Raising a lower bound a few Pauli strings at a time: 6 electrons in 5 orbitals of the singlet [CH]N(C)O with its N–O–H9 angle at 165°

The singlet C₂H₅NO (SMILES [CH]N(C)O, with its heavy atoms numbered from the left), with its N–O–H9 angle set to 165°. Bond lengths in Å: N–O 1.50; O–H9 0.96. We keep 6 electrons in 5 delocalized RHF/cc-pVDZ orbitals, named by their main parts, and freeze the other 26. Filled in the mean field: 1 = σ(O–H9), 2 = σ(N–O–H9), 3 = p(O). Empty: 4 = σ*(N–O) − σ*(O–H9), 5 = σ*(N–O) + σ*(O–H9).

We keep only the states in which each of the orbital pairs (1, 4) and (2, 5) holds one up and one down electron. Orbital 3 stays full. Each electron is then a qubit, which is 0 in the first orbital of its pair and 1 in the second. Qubits 1 and 2 are the pairs' up electrons, and 3 and 4 their down electrons. Leaving out states can only raise the energy, so a lower bound for these qubits is not one for the whole active space. In Pauli strings, with rounded coefficients in millihartree and without its constant or any very small terms, H is defined as the average of this sum and its image under the exchange of qubits 1 ↔ 3 and 2 ↔ 4:
166 X1 − 1161 Z1 + 160 X2 − 958 Z2 + 38 X1X2 − 50 X1Z2 − 78 Y1Y2 − 11 Z1X2 − 63 Z1Z2 + 80 X1X3 − 117 X1Z3 + 71 Z1Z3 + 174 X1X4 − 149 Z1X4 − 9 Z1Z4 + 138 X2X4 + 18 Z2Z4

E₀ is the lowest eigenvalue of this H. Its energy is linear in the moments, the expectation values of Pauli strings. As H is real, we can take the state to be real, so that strings with an odd number of Y's have moment zero. We also average the state over the exchange, so that a string and its image have the same moment. Minimizing ⟨H⟩ over all values of the moments that meet a chosen set of necessary conditions is a semidefinite program, and gives a lower bound (the moment or sum-of-squares hierarchy, or bootstrap).

The conditions that we impose are:
- Box bounds: every moment is within ±1.
- The square O†O has ⟨O†O⟩ ≥ 0 for every real combination O of the operators in a chosen basis, so that their moment matrix ⟨A†B⟩ is positive semidefinite. The basis can hold 1 and any string, times i if it has an odd number of Y's. Products follow from X² = Y² = Z² = 1, XY = iZ, YZ = iX and ZX = iY. A moment enters the program when it first appears in H or in a condition, so a larger basis can bring new unknowns. So we test a candidate on the known part of its matrix, leaving out the operators whose products with it are new moments.

This H is small enough to diagonalize, so we do that first. To make a trial state, we take the main kets of the exact lowest state, and optimize and round their amplitudes. This trial state, which we don't normalize, gives an upper bound. Its kets give the qubits in order, with Z = 1 on 0 and Z = −1 on 1.
ψ = 500|0000⟩ − 33|0101⟩ − 21|0110⟩ − 21|1001⟩ − 16|1010⟩ − 10|1100⟩ − 10|0011⟩ + 4|1000⟩ + 4|0010⟩ + 2|1110⟩ + 2|1011⟩ + 2|1111⟩
Its energy is U ≈ −2123.309, and its correlation energy, counted from its first ket, is 21. By the gap we mean U minus the lower bound, and by a gain or loss a rise or fall of the lower bound. We also use E₀ to judge our progress and decide when to stop.

We start with these operators in the basis:
Basis: 1
The bound is then −3441.

At each step we look for single operators or small groups that would rule out the current minimizer, and shortlist them, mainly by cheap estimates that use ψ. We try each candidate by solving again, and keep the one that raises the bound most per operator. Those that we show or work through are picked afterwards: the winner, and a sample that favours large gains and violations. Choices are made before rounding, and ties or very near ties are broken arbitrarily. Gains, losses and computed bounds follow from the rounded gaps, so a very small gain or loss shows as zero. Moments, matrix entries, weights and other diagnostics are each rounded from unrounded values, so they can disagree in the last digits, or show as zero when small. Numbers are computed in floating point unless they are called proved. Proved bounds are rounded outwards, and the windows between them come from the printed numbers, as do percentages. By the minimizer we mean the optimal moments, taken near their analytic centre if they aren't unique.

The dual solution is a certificate: it writes ⟨H⟩ as the bound plus nonnegative terms, such as weighted squares. A term's slack is its value in ψ, so the slacks add up to the gap and show where the bound, or ψ, falls short. In a tight certificate, an operator's square can therefore have a large weight only if the operator nearly annihilates ψ. A certificate's split into squares isn't unique, so squares that we quote in different places can come from different splits.

Step 1. The gap is 1318. We try 23 candidates, and show 8.
(a) The minimizer has ⟨X1⟩ = −1 (0.01 in ψ; coefficient 166 in ⟨H⟩, counting every term with this moment), ⟨Z1X4⟩ = 1 (0.00 in ψ; coefficient −149 in ⟨H⟩), ⟨X2⟩ = −1 (0.00 in ψ; coefficient 160 in ⟨H⟩), ⟨Z1⟩ = 1, ⟨X1X2⟩ = −1 and ⟨X1Z3⟩ = 1. For O = X1 + X2 − Z3 + 1,
⟨O†O⟩ = 4 + 2⟨X1X2⟩ − 2⟨X1Z3⟩ + 2⟨X1⟩ − 2⟨Z1X4⟩ + 2⟨X2⟩ − 2⟨Z1⟩ = 4.00 (diagonal) − 12.00 (cross terms) = −8.00, against 1.9 in ψ.
Adding X1, X2 and Z3 would constrain ⟨X1⟩, ⟨X2⟩, ⟨Z1X4⟩, ⟨X1Z3⟩ and 2 more, whose box-bound terms have slack 168 + 160 + 149 + 115 + 44 = 636. They gain 554, though none of them helps alone.
(b) For O = X2 − 0.7 Z3 + 0.7 X2X3,
⟨O†O⟩ = 1.98 − 1.4⟨Z1X4⟩ + 1.4⟨X1⟩ = 1.98 − 1.40 − 1.40 = −0.82, against 2.0 in ψ.
Adding X2, Z3 and X2X3 would constrain ⟨X1⟩, ⟨X1X4⟩, ⟨X2⟩, ⟨Z1X4⟩ and ⟨Z1⟩, whose box-bound terms have slack 168 + 160 + 160 + 149 + 8 = 645. They gain 483, though none of them helps alone.
Gains from other candidates: X1, Z3 and X4 → 354; X1, X1X2 and X1Z3 → 554; X1, X1X4 and iY1X4 → 483; X2, X3 and Z3 → 475; X2, X3 and X4 → 324; X2, X1X2 and X2X4 → 324.
We keep X1, X2 and Z3.

Step 2. The gap is 764. We try 50 candidates, and show 7.
(a) The minimizer has ⟨X1X2⟩ = −1 (−0.03 in ψ; coefficient 38 in ⟨H⟩), ⟨X1X4⟩ = −1 (−0.08 in ψ; coefficient 174 in ⟨H⟩) and ⟨X2X4⟩ = −1 (−0.13 in ψ; coefficient 138 in ⟨H⟩). For O = X1 + X2 + X4,
⟨O†O⟩ = 3 + 2⟨X1X2⟩ + 2⟨X1X4⟩ + 2⟨X2X4⟩ = 3.00 − 2.00 − 2.00 − 2.00 = −3.00, against 2.5 in ψ.
Adding X4 would constrain ⟨X1X4⟩, ⟨X2X4⟩ and ⟨Z1X2⟩, whose box-bound terms have slack 160 + 120 + 11 = 291. It gains 86.
(b) The minimizer has ⟨Z1Z3⟩ = −1 (0.99 in ψ) and ⟨Z1⟩ = 1. For O = Z1 + Z3 − 1,
⟨O†O⟩ = 3 + 2⟨Z1Z3⟩ − 4⟨Z1⟩ = 3.00 − 2.00 − 4.00 = −3.00, against 1.0 in ψ.
Adding Z1 would constrain ⟨Z1Z3⟩ and ⟨Z1X2⟩, whose box-bound terms have slack 141 + 11 = 152. It gains 189.
Gains from other candidates: iY2 → 27; X3 → 94; iY1Z2 → 27; Z1Z3 → 176; iY2Z3 → 8.
We keep Z1. To see why Z1 and the constant go together, note that Z1|0000⟩ = |0000⟩. So this ket of ψ is annihilated by Z1 − 1. Its square averages to 0.013 in ψ, against 1.0 for Z1 alone. The new certificate has Z1 in the square of Z1 + 0.13 Z3 − 0.02 X2 − 1.13 + …, with weight 272, and its cross terms with Z1 supply all of the coefficient −11 of ⟨Z1X2⟩ in ⟨H⟩.

Step 3. The gap is 575. We try 50 candidates, and show 14.
Terms with most slack, taking at most one from each block: 174(1 + ⟨X1X4⟩) has 160; 138(1 + ⟨X2X4⟩) has 120.
(a) The minimizer has ⟨X1X2⟩ = −1.00 (−0.03 in ψ; coefficient 38 in ⟨H⟩), ⟨X1X4⟩ = −1 (−0.08 in ψ; coefficient 174 in ⟨H⟩) and ⟨X2X4⟩ = −1 (−0.13 in ψ; coefficient 138 in ⟨H⟩). For O = X1 + X2 + X4,
⟨O†O⟩ = 3 + 2⟨X1X2⟩ + 2⟨X1X4⟩ + 2⟨X2X4⟩ = 3.00 − 2.00 − 2.00 − 2.00 = −3.00, against 2.5 in ψ.
Adding X4 would constrain ⟨X1X4⟩ and ⟨X2X4⟩, whose box-bound terms have slack 160 + 120 = 280. It gains 57.
(b) The minimizer has ⟨Z1⟩ = 1.00. For O = Z3 + 0.7 iX2Y3 − 0.7,
⟨O†O⟩ = 1.98 + 1.4⟨X1X4⟩ − 1.4⟨Z1⟩ = 1.98 − 1.40 − 1.40 = −0.82, against 0.48 in ψ.
Adding iX2Y3 would constrain ⟨X1X4⟩, whose box-bound term has slack 160. It gains 153.
Gains from other candidates: iY1 → 20; X3 → 59; Y1Y2 → 72; iZ1Y2 → 2; Z1Z3 and iZ1X2Y3 → 141; X1X4 → 144; iY1X4 → 145; X2X3 → 148; X3Z4 → 44; Y3Y4 → 66; Z1X2X3 → 116; Z1Y3Y4 → 54.
We keep iX2Y3.

Step 4. The gap is 422. We try 51 candidates, and show 13.
Terms with most slack: 138(1 + ⟨X2X4⟩) has 120; 80(1 + ⟨X1X3⟩) has 75.
(a) The minimizer has ⟨X1Z2⟩ = 1 (0.02 in ψ; coefficient −50 in ⟨H⟩), ⟨X1⟩ = −0.21 and ⟨Z2⟩ = 1. For O = X1Z2 − 0.8 X1 − 0.8,
⟨O†O⟩ = 2.28 − 1.6⟨Z2⟩ − 1.6⟨X1Z2⟩ + 1.28⟨X1⟩ = 2.28 − 1.60 − 1.60 − 0.27 = −1.19, against 0.69 in ψ.
Adding X1Z2 would bring in the new moments ⟨X1Y2Y3⟩ and ⟨X1Z2Z3⟩, and constrain ⟨X1Z2⟩ and ⟨Z2⟩, whose box-bound terms have slack 49 + 12 = 61. It gains 76.
(b) The minimizer has ⟨X1X2⟩ = −0.99 (−0.03 in ψ; coefficient 38 in ⟨H⟩), ⟨X1X3⟩ = −1 (−0.06 in ψ; coefficient 80 in ⟨H⟩) and ⟨X1X4⟩ = −0.21. For O = iX1Y3 + 0.8 Z3 + 0.8 iX2Y3,
⟨O†O⟩ = 2.28 + 1.6⟨X1X3⟩ + 1.6⟨X1X2⟩ + 1.28⟨X1X4⟩ = 2.28 − 1.60 − 1.58 − 0.27 = −1.17, against 2.0 in ψ.
Adding iX1Y3 would bring in the new moment ⟨Y1Y3⟩, and constrain ⟨X1X3⟩, whose box-bound term has slack 75. It gains 93.
Gains from other candidates: iY1 → 21; Z2 → 58; X4 and iX3Y4 → 145; Z4 and iX2Y4 → 159; iX1Y2 → 90; iY1Z2 → 58; X1X3 → 73; iY1Z3 → 19; iY1Z4 → 7; X1X2X3 → 22; X1Z2Z3 → 50.
We keep iX1Y3.

Step 5. The gap is 329. We try 51 candidates, and show 8.
(a) The minimizer has ⟨X1Z2⟩ = 1 (0.02 in ψ; coefficient −50 in ⟨H⟩) and ⟨Z1Z3⟩ = 0.95. For O = Z1 − 0.7 Z3 − 0.7 Z1X3Z4,
⟨O†O⟩ = 1.98 − 1.4⟨Z1Z3⟩ − 1.4⟨X1Z2⟩ = 1.98 − 1.33 − 1.40 = −0.75, against 0.57 in ψ.
Adding Z1X3Z4 would bring in the new moments ⟨X1Z2Z3⟩, ⟨X1Z2Z3X4⟩ and ⟨Z1X2Z3Z4⟩, and constrain ⟨X1Z2⟩, whose box-bound term has slack 49. It gains 30.
(b) The minimizer has ⟨X1⟩ = −0.21 and ⟨Z2⟩ = 1. For O = X1Z2 − 0.8 X1 − 0.8,
⟨O†O⟩ = 2.28 − 1.6⟨Z2⟩ − 1.6⟨X1Z2⟩ + 1.28⟨X1⟩ = 2.28 − 1.60 − 1.60 − 0.27 = −1.19, against 0.69 in ψ.
Adding X1Z2 would bring in the new moments ⟨X1Y2Y3⟩ and ⟨X1Z2Z3⟩, and constrain ⟨X1Z2⟩ and ⟨Z2⟩, whose box-bound terms have slack 49 + 12 = 61. It gains 59.
Gains from other candidates: iX1Y2 → 72; iY1Z2 → 55; X2X4 and iX2Y4 → 204; Y3Y4 → 59; X1Z3Z4 → 33; Z1Y3Y4 → 42.
We keep X2X4 and iX2Y4. Note that X2X4|0000⟩ = −iX2Y4|0000⟩. So this ket of ψ is annihilated by X2X4 + iX2Y4. Its square averages to 0.026 in ψ, against 1.0 for X2X4 alone. The new certificate has X2X4 in the square of X2X4 + 0.99 iX2Y4 + 0.11 Z1 + 0.14 + …, with weight 483, and its cross terms with X2X4 supply all of the coefficient 138 of ⟨X2X4⟩ in ⟨H⟩.

Step 6. The gap is 125.4. We try 50 candidates, and show 10.
Terms with most slack: 50(1 − ⟨X1Z2⟩) has 49; 18(1 + ⟨Z2Z4⟩) has 36; the square of Z3 + 0.21 iX2Y3 − 0.18 X2 − 1.18 + … with weight 392 has 30.
(a) The minimizer has ⟨X1Z2⟩ = 1 (0.02 in ψ; coefficient −50 in ⟨H⟩), ⟨X1Z3⟩ = −0.21 and ⟨Z1Z4⟩ = 1. For O = Z2 − 0.8 X1 − 0.8 Z3,
⟨O†O⟩ = 2.28 − 1.6⟨X1Z2⟩ − 1.6⟨Z1Z4⟩ + 1.28⟨X1Z3⟩ = 2.28 − 1.60 − 1.60 − 0.27 = −1.19, against 0.70 in ψ.
Adding Z2 would bring in the new moments ⟨Y1Y4⟩ and ⟨Y2Y4⟩, and constrain ⟨X1Z2⟩ and ⟨Z1Z2⟩, whose box-bound terms have slack 49 + 1 = 50. It gains 54.5.
(b) The minimizer has ⟨Z1Z2⟩ = 1. For O = iY1Z2 + 0.7 X1 − 0.7 Z1,
⟨O†O⟩ = 1.98 − 1.4⟨Z1Z2⟩ − 1.4⟨X1Z2⟩ = 1.98 − 1.40 − 1.40 = −0.82, against 0.58 in ψ.
Adding iY1Z2 would bring in the new moment ⟨Y1Y2X4⟩, and constrain ⟨X1Z2⟩ and ⟨Z1Z2⟩, whose box-bound terms have slack 49 + 1 = 50. It gains 64.9.
Gains from other candidates: Z1X2 → 9.8; X2X3 → 4.8; X2Z3 → 5.2; iY2X4 → 35.9; Y2Y4 → 35.1; Z1X2Z3 → 4.0; iX2X3Y4 → 53.9; X2Z3X4 → 2.8.
We keep iY1Z2. Note that iY1Z2|0000⟩ = −X1|0000⟩. So this ket of ψ is annihilated by iY1Z2 + X1. Its square averages to 0.036 in ψ, against 1.0 for iY1Z2 alone. The new certificate has iY1Z2 in the square of Z3 − 0.62 X1 − 0.59 iY1Z2 + 0.49 Z1 − 1.47 + …, with weight 85, and its cross terms with iY1Z2 supply all of the coefficient −50 of ⟨X1Z2⟩ in ⟨H⟩.

Step 7. The gap is 60.5. We try 50 candidates, and show 9.
(a) The minimizer has ⟨Z2Z4⟩ = −1 (0.99 in ψ), ⟨Z1Z2⟩ = 0.96 and ⟨Z1Z4⟩ = 1. For O = X1 + iY1Z2 + X1Z2Z4,
⟨O†O⟩ = 3 − 2⟨Z1Z2⟩ + 2⟨Z2Z4⟩ − 2⟨Z1Z4⟩ = 3.00 − 1.92 − 2.00 − 2.00 = −2.92, against 1.0 in ψ.
Adding X1Z2Z4 would bring in 4 new moments, and constrain ⟨Z2Z4⟩ and ⟨Z1Z4⟩, whose box-bound terms have slack 36 + 0 = 36. It gains 18.8.
(b) The minimizer has ⟨X1X2⟩ = −0.35 (−0.03 in ψ; coefficient 38 in ⟨H⟩) and ⟨Z1⟩ = 0.976. For O = Z1 − 0.4 X1X2 − 1.1,
⟨O†O⟩ = 2.37 − 2.2⟨Z1⟩ + 0.88⟨X1X2⟩ = 2.370 − 2.147 − 0.308 = −0.085, against 0.16 in ψ.
Adding X1X2 would bring in the new moment ⟨X1X2Z3⟩. It gains 8.6.
Gains from other candidates: iY2 → 10.7; Z2 and Z4 → 37.2; iY1Z4 → 17.5; iY2X4 → 36.3; Y2Y4 → 35.1; X1Z2X3 → 1.5; X1Z2Z3 → 1.0.
We keep iY2X4. Note that iY2X4|0000⟩ = −X2X4|0000⟩. So this ket of ψ is annihilated by iY2X4 + X2X4. Its square averages to 0.026 in ψ, against 1.0 for iY2X4 alone. The new certificate has iY2X4 in the square of X2X4 + 0.8 iY2X4 + 0.65 Z3 − 0.94 + …, with weight 59.

If a square averages to −v at the minimizer, forcing it up to zero should raise the bound by about kv²/2, where k is its stiffness. A new operator often gains more than that, since it allows other squares too. One extra solve gives the stiffness of every square: 1/k = gᵀ(∇²Φ)⁻¹g, where g is the gradient of that average with respect to the independent moments, and Φ = −μ Σ log det is the interior-point solver's barrier, summed over the blocks and scalar inequalities, at the central path's point with μ = gap/200. These estimates can be a poor guide, so we leave them out at steps where box bounds account for much of the gap, and out of a step's table, or its set of worked examples, if that has an estimate far above the gap.

Step 8. The gap is 24.24. We try 50 candidates, and show 8.
Terms with most slack: the square of Z3 + 0.18 iX2Y3 − 0.17 iX2Y4 − 1.06 + … with weight 455 has 18.
(a) The minimizer has ⟨X1X2⟩ = −0.32 (−0.03 in ψ; coefficient 38 in ⟨H⟩) and ⟨Z1⟩ = 0.976. For O = X2 − 0.9 Z1X2 + 0.3 X1,
⟨O†O⟩ = 1.9 − 1.8⟨Z1⟩ + 0.6⟨X1X2⟩ = 1.900 − 1.757 − 0.192 = −0.049, against 0.093 in ψ.
Adding Z1X2 would bring in the new moments ⟨Y1X2Y3⟩, ⟨Z1X2Z3⟩ and ⟨Z1Z2X4⟩, and give the enlarged matrix the lowest eigenvalue −0.18, whose eigenvector's square has stiffness 120, which suggests a gain of 1.9. It gains 12.19.
(b) The minimizer has ⟨Z1X4⟩ = 0.17 (0.00 in ψ; coefficient −149 in ⟨H⟩), ⟨Z1X2⟩ = −0.13 (0.00 in ψ; coefficient −11 in ⟨H⟩), ⟨Z2⟩ = 0.98 and ⟨Z1Z3⟩ = 0.93. For O = X2 + 0.9 iY2 + 0.8 Z1 − 0.8 Z3,
⟨O†O⟩ = 3.09 − 1.8⟨Z2⟩ + 1.6⟨Z1X2⟩ − 1.6⟨Z1X4⟩ − 1.28⟨Z1Z3⟩ = 3.09 − 1.76 − 0.21 − 0.27 − 1.19 = −0.34, against 0.044 in ψ.
Adding iY2 would bring in the new moment ⟨X1Y2Y3⟩, and give eigenvalue −0.16 and stiffness 260, so we expect 3.3. It gains 12.24.
Gains from other candidates: iZ1Y2 → 12.73; X1X3 → 0.57; X2Z3 → 7.34; Z3X4 → 1.56; Z1X2Z3 → 1.63; Z1X2X4 → 0.54.
We keep iZ1Y2. The new certificate has iZ1Y2 in the square of Z3 − 0.2 X2 − 0.18 iZ1Y2 − 0.08 iY1Z2 − 1.06 + …, with weight 377, and its cross terms with iZ1Y2 supply 11 of the coefficient 38 of ⟨X1X2⟩ in ⟨H⟩.

Step 9. The gap is 11.51. We try 50 candidates, and show 6.
Terms with most slack: the square of Z3 − 0.63 iX2Y4 − 0.58 X2X4 − 1.09 + … with weight 401 has 6.6.
add | lowest eigenvector of the enlarged matrix | eigenvalue −v | eigenvector's square in ψ | k | kv²/2 | gain
iY2 | 0.6 iY2 + 0.5 X2X4 + 0.4 iY2X4 + 0.4 X2 + … | −0.055 | 0.0068 | 290 | 0.44 | 0.62
X1X2 | 0.7 X2X4 + 0.7 iX2Y4 + 0.1 X1X2 + 0.2 + … | −0.014 | 0.0063 | 29000 | 2.8 | 6.05
Y1Y3 | 0.6 Z3 + 0.5 iX1Y3 − 0.5 Y1Y3 − 0.3 + … | −0.10 | 0.010 | 400 | 2.0 | 1.64
X1X2X4 | 0.5 X2X4 + 0.5 iY2X4 + 0.1 X1X2X4 + 0.4 + … | −0.0084 | 0.015 | 7500 | 0.26 | 0.24
X1X2Z4 | 0.8 iX2Y4 + 0.5 X2X4 − 0.3 iY2X4 + 0.1 X1X2Z4 + … | −0.016 | 0.0073 | 16000 | 2.0 | 5.42
X2Z3X4 | 0.7 iY2X4 + 0.5 X2Z3X4 − 0.4 iX2Y4 − 0.2 X2X4 + … | −0.025 | 0.0040 | 880 | 0.28 | 0.33
We keep X1X2.

Step 10. The gap is 5.46. We try 50 candidates, and show 13.
Terms with most slack: the square of Z3 − 0.36 iX2Y4 − 0.35 X2X4 − 1.07 + … with weight 431 has 2.5.
(a) The minimizer has ⟨Z1Z2⟩ = 0.933 (0.98 in ψ), ⟨Y1Y2⟩ = 0.096 (0.05 in ψ; coefficient −78 in ⟨H⟩), ⟨Z1⟩ = 0.987 and ⟨Z2⟩ = 0.981. For O = iX2Y4 + 0.5 X2X4 − 0.5 iX2Z3Y4 − 0.1 iX2Y3,
⟨O†O⟩ = 1.51 − ⟨Z2⟩ − ⟨Z1⟩ − 0.2⟨Y1Y2⟩ + 0.5⟨Z1Z2⟩ = 1.5100 − 0.9810 − 0.9870 − 0.0192 + 0.4665 = −0.0107, against 0.011 in ψ.
Adding iX2Z3Y4 would bring in the new moment ⟨Z1Z2Z4⟩, and give eigenvalue −0.013 and stiffness 4100, so we expect 0.35. It gains 1.37.
(b) The minimizer has ⟨Z1Z4⟩ = 1 (0.988 in ψ). For O = iX2Y3 − iY2X3 − 0.1 iX2Y4,
⟨O†O⟩ = 2.01 − 2⟨Z1Z4⟩ − 0.2⟨Y1Y2⟩ = 2.0100 − 2.0000 − 0.0192 = −0.0092, against 0.025 in ψ.
Adding iY2X3 would bring in 4 new moments, and give eigenvalue −0.025 and stiffness 1700, so we expect 0.53. It gains 0.34.
Gains from other candidates: X3 → 0.37; X4 → 1.11; Z4, X1X3Z4 and Z1Z3Z4 → 1.11; X1X3 → 1.27; iY1X3 → 1.21; Y1Y3 → 1.18; X2Z4 → 0.46; Y3Y4 → 1.22; Y1Z2Y3 → 0.59; X1X2Z4 → 0.08; iX1Y2Z4 → 0.03.
We keep iX2Z3Y4.

Step 11. The gap is 4.09. We try 51 candidates, and show 8.
The off-diagonal moments that lower the minimizer's energy most, relative to ψ, are ⟨X1⟩ = −0.006 (0.015 in ψ; coefficient 166 in ⟨H⟩), ⟨X1X3⟩ = −0.10 (−0.06 in ψ; coefficient 80 in ⟨H⟩) and ⟨Z1X4⟩ = 0.016 (0.001 in ψ; coefficient −149 in ⟨H⟩).
add | eigenvector | −v | in ψ | k | kv²/2 | gain
X4, iZ1Y4 | 0.6 X4 + 0.6 iZ1Y4 − 0.3 Z3 + 0.3 + … | −0.019 | 0.0043 | 3800 | 0.69 | 0.88
X1X3 | 0.5 Z1 − 0.5 iX1Y3 − 0.5 X1X3 − 0.3 + … | −0.087 | 0.0061 | 330 | 1.2 | 1.22
iY1X3 | 0.5 iX1Y3 − 0.5 iY1X3 + 0.5 Z3 − 0.5 Z1 + … | −0.14 | 0.014 | 110 | 1.1 | 1.08
Y1Y3 | 0.6 Z3 + 0.5 iX1Y3 − 0.5 Y1Y3 − 0.3 + … | −0.084 | 0.0083 | 290 | 1.0 | 1.06
X1Z2X3 | 0.5 iX1Y3 + 0.5 X1Z2X3 + 0.5 Z3 − 0.5 Z1 + … | −0.075 | 0.011 | 330 | 0.93 | 1.00
Y1Z2Y3 | 0.5 Z3 − 0.5 Z1 + 0.5 iX1Y3 − 0.5 Y1Z2Y3 + … | −0.060 | 0.017 | 350 | 0.63 | 0.60
Z1X2X4 | 0.7 iX2Y4 + 0.6 Z1X2X4 + 0.2 X2X4 + 0.1 + … | −0.014 | 0.0026 | 4000 | 0.39 | 0.18
Y1Y3Z4 | 0.5 iX1Y3 − 0.5 Y1Y3Z4 + 0.5 Z3 − 0.5 Z1 + … | −0.075 | 0.011 | 330 | 0.93 | 1.01
We keep X1X3. Note that X1X3|0000⟩ = −iX1Y3|0000⟩. So this ket of ψ is annihilated by X1X3 + iX1Y3. Its square averages to 0.013 in ψ, against 1.0 for X1X3 alone. The new certificate has X1X3 in the square of X1X3 + 0.97 iX1Y3 − 0.81 Z1 + 0.69 Z3 + …, with weight 8.5.

Step 12. The gap is 2.872. We try 51 candidates, and show 6.
add | eigenvector | −v | in ψ | k | kv²/2 | gain
iY2 | 0.6 X2X4 + 0.6 iY2 + 0.4 iY2X4 + 0.3 X2 + … | −0.018 | 0.0052 | 2100 | 0.34 | 0.592
X4 | 0.4 X2 + 0.4 iZ1Y2 + 0.07 X4 + 0.6 + … | −0.0044 | 0.0050 | 71000 | 0.69 | 1.106
Z1X2 | 0.5 Z1X2 − 0.4 X2 − 0.3 X2X4 − 0.4 + … | −0.021 | 0.0059 | 4500 | 1.0 | 1.008
X2Z3 | 0.4 X2Z3 − 0.4 X2 − 0.4 X2X4 − 0.4 + … | −0.012 | 0.0030 | 10000 | 0.72 | 0.939
iY3X4 | 0.8 Z3 − 0.4 Z1 + 0.05 iY3X4 − 0.4 + … | −0.0015 | 0.0019 | 220000 | 0.25 | 0.189
X2Z3X4 | 0.7 X2Z3X4 + 0.6 iY2X4 + 0.2 iX2Z3Y4 − 0.2 X1X3 + … | −0.014 | 0.0021 | 5500 | 0.54 | 0.198
We keep X4.

With 15 operators added, the bound is −2125.075 and the gap is 1.766. We stop here to keep the program small.

Putting every allowed operator into the basis would leave a gap of 0.021.

To see which of the first 11 choices still matter, we take each out of the final basis in turn:
operators | gain when added | loss if removed now
X1, X2, Z3 | 554 | 455
Z1 | 189 | 194.3
iX2Y3 | 153 | 10.40
iX1Y3 | 93 | 3.35
X2X4, iX2Y4 | 204 | 160.6
iY1Z2 | 64.9 | 58.3
iY2X4 | 36.3 | 36.4
iZ1Y2 | 12.73 | 10.85
X1X2 | 6.05 | 5.91
iX2Z3Y4 | 1.37 | 0.610
X1X3 | 1.22 | 1.54

The sum-of-squares certificate for the conditions that we chose, rounded to rational numbers and verified in exact arithmetic, proves E₀ ≥ −2125.075. These are some of its main squares:
weight | operator | slack
480 | X2X4 + 0.88 iX2Y4 + 0.12 iY2X4 + 0.14 + … | 0.52
415 | Z3 − 0.43 iX2Y4 + 0.22 iX2Z3Y4 − 1.08 + … | 0.74
41 | Z1 + 0.63 iY2X4 − 0.59 iX2Z3Y4 − 1.01 + … | 0.37
8.5 | X1X3 + 0.98 iX1Y3 − 0.74 iY2X4 + 0.54 iX2Z3Y4 + … | 0.03

With the trial state, we have proved −2125.075 ≤ E₀ ≤ −2123.309, a window of 1.766, or 8.4% of ψ's correlation energy. Our earlier diagonalization gave E₀ ≈ −2123.331, so the lower bound is off by 1.744 and the upper by 0.022.